Bosons with three-body repulsion on the stacked triangular lattice at filling 1/2

Each site of the infinite stacked triangular lattice (triangular layers directly above one another) holds any number of bosons, n = b†b. A site has 6 in-plane bonds and 2 interlayer bonds.
H = −Σ_in-plane K_ij − 2 Σ_interlayer K_ij + Σ u_i, with K_ij = b_i†b_j + h.c. and u = −(5/2)n(n − 1) + 4n(n − 1)(n − 2).
Bound e, the lowest energy per site at mean density ⟨n⟩ = 1/2.

Bounds are rounded outwards (lower ones down, upper ones up). Gaps come from the printed numbers.

Anderson's bound writes H as a sum of overlapping cluster Hamiltonians h, each at least its lowest level. A chemical potential handles the density: replacing u by v = u + 11.33n shifts e by 5.665. Each h conserves N = Σ n, so small N can be diagonalized (levels at or near the minimum are rounded down, to certified floors). For the tail of large N, h is bounded by a sum of one-site floors, since ±K_ij ≤ n_i + n_j.
An in-plane bond has h = −K₁₂ + 0.1(v₁ + v₂). On |1, 1⟩, |2, 0⟩ (symmetrized) it is [2.266, −2; −2, 1.766]. For N = 0…4 the lowest levels are 0, 0.133, 0.0004, 0.172, 0.744. For whole n the floor is 0.4n³ − 1.45n² + 1.183n ≥ 2n − 4.701 on each end, so h ≥ 2N − 9.402, which is at least 0.598 from N = 5 on.
An interlayer bond has 2 times the h of an in-plane bond.
So e ≥ −5.665 + 3 × 0 + 0 ≥ −5.665.

For the star of bonds around a site, let h be 0.51u + 5.38n at the centre, plus the mean of 0.3u + 3.2n − 3K over its 6 in-plane neighbours, plus the mean of 0.19u + 2.13n − 2K over its 2 interlayer neighbours. For N = 0…9 the lowest levels are 0, 0.076, 0.081, 0.057, 0.026, 0.002, −0.003, 0.017, 0.066, 0.15, and none is below 0.271 from there to N = 22. For whole n the floor is 2.04n³ − 7.395n² + 5.735n ≥ 0.73n − 3.25 on the centre, 0.2n³ − 0.725n² + (67/120)n ≥ 0.73n − 493/300 on each of 6 tips and 0.38n³ − 1.3775n² + 1.0625n ≥ 0.73n − 1.805 on each of 2 tips, so h ≥ 0.73N − 16.72, which is at least 0.07 from N = 23 on. The stars add up to H with u replaced by u + 10.71n, so e ≥ −5.355 − 0.003 ≥ −5.358.

Trial states bound e from above. The best Gutzwiller product of one-site states that was found has probabilities P(0), P(1), … ≈ 0.606, 0.296, 0.091, 0.007, <0.001, … with |⟨b⟩| = 0.70. From its unrounded amplitudes, on-site energy −0.387 and hopping −4.918 give e ≤ −5.305. Products of clusters of 2 sites, holding 1/2 of the interlayer bonds, give −5.306. Those of 3 sites, holding 2/3 of the interlayer bonds, give −5.307. Those of 4 sites, holding 3/4 of the interlayer bonds, give −5.307.

In the table, a cluster's bonds first have equal weights within a class, each with its share of its ends. Then each u, n and bond gets its own weight. The chemical potential is optimized for every entry. Sectors up to the listed N (lower for a row's smaller clusters) are certified one by one, on symmetric states, which hold the lowest level by Perron–Frobenius. Gaps from the reweighted bounds to −5.307 are relative to T = 4.92, the size of the hopping energy in the cluster product.
clusters | sites | N ≤ | states in the largest sector | e ≥ (equal) | e ≥ (reweighted) | gap | seconds
bonds | 2, 2 | 24 | 13 | −5.664 | −5.664 | 7.3% | 0.2
triangles + interlayer bonds | 3, 2 | 8 | 10 | −5.625 | −5.501 | 3.9% | 0.1
two triangles on one bond + interlayer bonds | 4, 2 | 10 | 91 | −5.617 | −5.456 | 3.0% | 0.3
stars | 9 | 22 | 28358 | −5.358 | −5.358 | 1.0% | 24

For the stars, leaving the weights of n or of u unoptimized gives −5.358 or −5.358. With all weights free, also making equivalent sites agree on every P(n) up to n = 4 adds nothing visible. At the reweighted optimum (−5.358) the 9-site cluster has N = 0 and 6 with weights 0.25 and 0.75, and P(n) ≈ 0.619, 0.270, 0.103, 0.008, <0.001, … on a site of degree 8, against 0.605, 0.296, 0.092, 0.007, <0.001, … in the cluster product. Thus −5.358 ≤ e ≤ −5.307.

With the hopping scaled by s, using reweighted two triangles on one bond + interlayer bonds:
s | e ≥ | Gutzwiller e ≤ | its largest |⟨b⟩|
1/4 | −1.908 | −1.723 | 0.65
1/2 | −3.047 | −2.871 | 0.69
3/4 | −4.240 | −4.080 | 0.70
5/4 | −6.692 | −6.538 | 0.70
3/2 | −7.932 | −7.774 | 0.70
2 | −10.420 | −10.255 | 0.70
As e is concave in s, the true hopping energy at s = 1 is at least (−10.42 + 5.307)/1 = −5.113 and at most (−5.307 + 1.908)/0.75 = −4.532.